Sums of squares for the gap of a qubit chain with a matrix-product ground state

On an infinite chain with the states |0⟩, |1⟩, Ω has amplitudes ⋯A(s₁)A(s₂)⋯, where
A(0) = [[0,0,1], [0,0,−2], [−2,−1,0]]
A(1) = [[1,−2,0], [−3,2,0], [0,0,−1]]
In H = Σhᵢ, each h = P₁ + P₂ + 3P₃ + 2P₄ + P₅ acts on 4 adjacent sites. The P's project on the spans of these vectors:
P₁: |0000⟩
P₂: |0001⟩
P₃: |1000⟩
P₄: 5|0010⟩ + 5|0100⟩ − 3|0111⟩ − 13|1011⟩ + |1110⟩; 5|0010⟩ + 5|0100⟩ + |0111⟩ − 13|1101⟩ − 3|1110⟩
P₅: |0011⟩ + 3|0101⟩ − 3|1010⟩ − |1100⟩; 124|0011⟩ − 408|0101⟩ − 268|0110⟩ + 765|1001⟩ − 411|1010⟩ + 123|1100⟩ + 45|1111⟩
Bound the bulk gap Δ.

All bounds are rounded outwards (lower ones down, upper ones up). The percentage width comes from the printed bounds, as does the percentage after “at least”, which is rounded down.

The entries of A(s₁)A(s₂)A(s₃)A(s₄) give the 4-site states that occur in Ω:
(1,1): −5|0011⟩ − |0101⟩ − 2|0110⟩ + 5|1001⟩ + 10|1010⟩ − 38|1100⟩ + 103|1111⟩
(1,2): 2|0011⟩ − 2|0101⟩ − |0110⟩ + 10|1001⟩ + 5|1010⟩ − 19|1100⟩ − 102|1111⟩
(1,3): −3|0010⟩ − |0111⟩ + 5|1011⟩ − 19|1101⟩ + 77|1110⟩
(2,1): 10|0011⟩ + 2|0101⟩ + 4|0110⟩ − 7|1001⟩ − 14|1010⟩ + 58|1100⟩ − 153|1111⟩
(2,2): −4|0011⟩ + 4|0101⟩ + 2|0110⟩ − 14|1001⟩ − 7|1010⟩ + 29|1100⟩ + 154|1111⟩
(2,3): 6|0010⟩ + 2|0111⟩ − 7|1011⟩ + 29|1101⟩ − 115|1110⟩
(3,1): 6|0100⟩ − 11|0111⟩ + 5|1011⟩ + |1101⟩ + 2|1110⟩
(3,2): 3|0100⟩ + 14|0111⟩ − 2|1011⟩ + 2|1101⟩ + |1110⟩
(3,3): 3|0101⟩ − 9|0110⟩ + 3|1010⟩ + |1111⟩
They span 9 of 16 dimensions. Products of length 4 span all 3×3 matrices and 6 sites have exactly 9 zero-energy states. So on any longer stretch those differ only by their end indices, and Ω is the infinite chain's only one.

The transfer map E(X) = ΣA(s)XA(s)ᵀ is [[1,−2,−2,4,1], [−3,2,6,−4,−2], [−3,6,2,−4,−2], [9,−6,−6,4,4], [4,2,2,1,1]] on X₁₁,X₁₂,X₂₁,X₂₂,X₃₃ and [[−1,2,−2,−1], [3,−2,4,2], [−2,−1,−1,2], [4,2,3,−2]] on X₁₃,X₂₃,X₃₁,X₃₂. From (x + 4)(x² + 3x − 7)(x² + 3x − 1)(x⁴ − 14x³ − 39x² + 107x − 28) = 0 its top eigenvalue is λ = 16.02, with left eigenvector L = [[1,−0.7974,0], [−0.7974,0.9065,0], [0,0,0.5202]] and right R = [[1,−1.500,0], [−1.500,2.251,0], [0,0,0.01663]]. The next in modulus is −4.54, so the correlation length is 0.793.

One site has density matrix [[0.0030,0], [0,0.9970]]. A single mode Σₓe^(ikx)(Oₓ − ⟨O⟩)Ω is orthogonal to Ω, so Δ is at most its energy f/S, where f and S are the Fourier sums over all x of ⟨O₀†HOₓ⟩ and of the connected Cₓ = ⟨O₀†Oₓ⟩. Cₓ and S come from unrounded values. Leaving out each O that repeats a bound:
O | ⟨O⟩ | C₀, C₁, C₂ | f | k | S | Δ ≤
|0⟩⟨0| | 0.00298 | 0.00297, 0.00139, 0.0000818 | 0.00387 + 0.00291 cos k + 0.000933 cos 2k + 0.000141 cos 3k | π/2 | 0.00281 | 1.05
|0⟩⟨1| | 0 | 0.997, −0.000744, 0.00158 | 3.27 + 0.964 cos k − 0.673 cos 2k − 0.134 cos 3k | π | 1.00 | 1.77
|1⟩⟨0| | 0 | 0.00298, −0.000744, 0.00158 | 0.00799 + 0.000244 cos k + 0.00679 cos 2k − 0.00286 cos 3k | π | 0.00992 | 1.76
Optimizing a plane wave of one tensor B that replaces the A's on 1, 2, 3, 4, 5, 6 sites (9, 18, 36, 72, 144, 288 parameters, 0.8 s) gives Δ ≤ 0.458, 0.4517, 0.4514, 0.4512, 0.4511, 0.4511 at k = π.

Lower bounds. Let εₘ be the least nonzero level of m consecutive terms with open ends. Terms more than 3 apart commute, so their products are ≥ 0, and ‖h‖ ≤ 3. Squaring the block and adding its translates, as Knabe did, then gives Δ ≥ (mεₘ − 3² × 3)/(m − 3), which no length below makes positive. More flexibly, a semidefinite program makes Σᵢⱼhᵢhⱼ/(m − |i − j|) − γΣhᵢ/m + Y⊗1 − 1⊗Y ≥ 0 on the block, where Y acts on the excited states of m − 1 terms, within each class of strings that they connect. Over all translates Y cancels and only distant products are missing, so H² ≥ γH and Δ ≥ γ.
m | largest matrix | εₘ ≥ | unknowns in Y | γ | seconds
4 | 62 | 0.2408 | 680 | fails (≈ −0.067) | 0.3
5 | 126 | 0.3478 | 3368 | 0.4467 | 11
6 | 254 | 0.4200 | – | not run | 0.09
7 | 510 | 0.4342 | – | not run | 0.4

What mattered at m = 5. Each version of that inequality is limited by a worst block state (uncertified), whose products at distance 0, 1, … add up to about the best γ, in units of its energy. With Y = 0 it has 15, 20, 32, 22, 11% of its energy on successive terms, whereas Y forces equal shares.
version | % of its energy in the leading parts of h | products by distance | γ
Y = 0 | P₄: 43, P₅: 34, P₃: 15, P₂: 7, the rest: 1 | 1.732, −0.056, −1.530, −0.820, 0.143 | none
no products beyond distance 3 | P₄: 40, P₅: 37, P₃: 16, P₂: 6, the rest: 1 | 1.730, −0.009, −1.001, −0.605 | 0.115
full | P₅: 61, P₄: 38, P₃: 1, the rest: <1 | 1.393, −0.042, −0.239, −0.683, 0.017 | 0.4467
The best trial state puts <1, <1, 1, 38, 61% of its energy in P₁, P₂, P₃, P₄, P₅.

So 0.4467 ≤ Δ ≤ 0.4511, a width of 0.98% of the upper bound. The level ε₇ ≤ 0.4343, with 16, 11, 17, 13, 17, 11, 15% of its energy on successive terms, lies at least 2.7% below Δ: the ends put it inside the bulk gap. A ring of 14 sites has gap 0.451 (uncertified).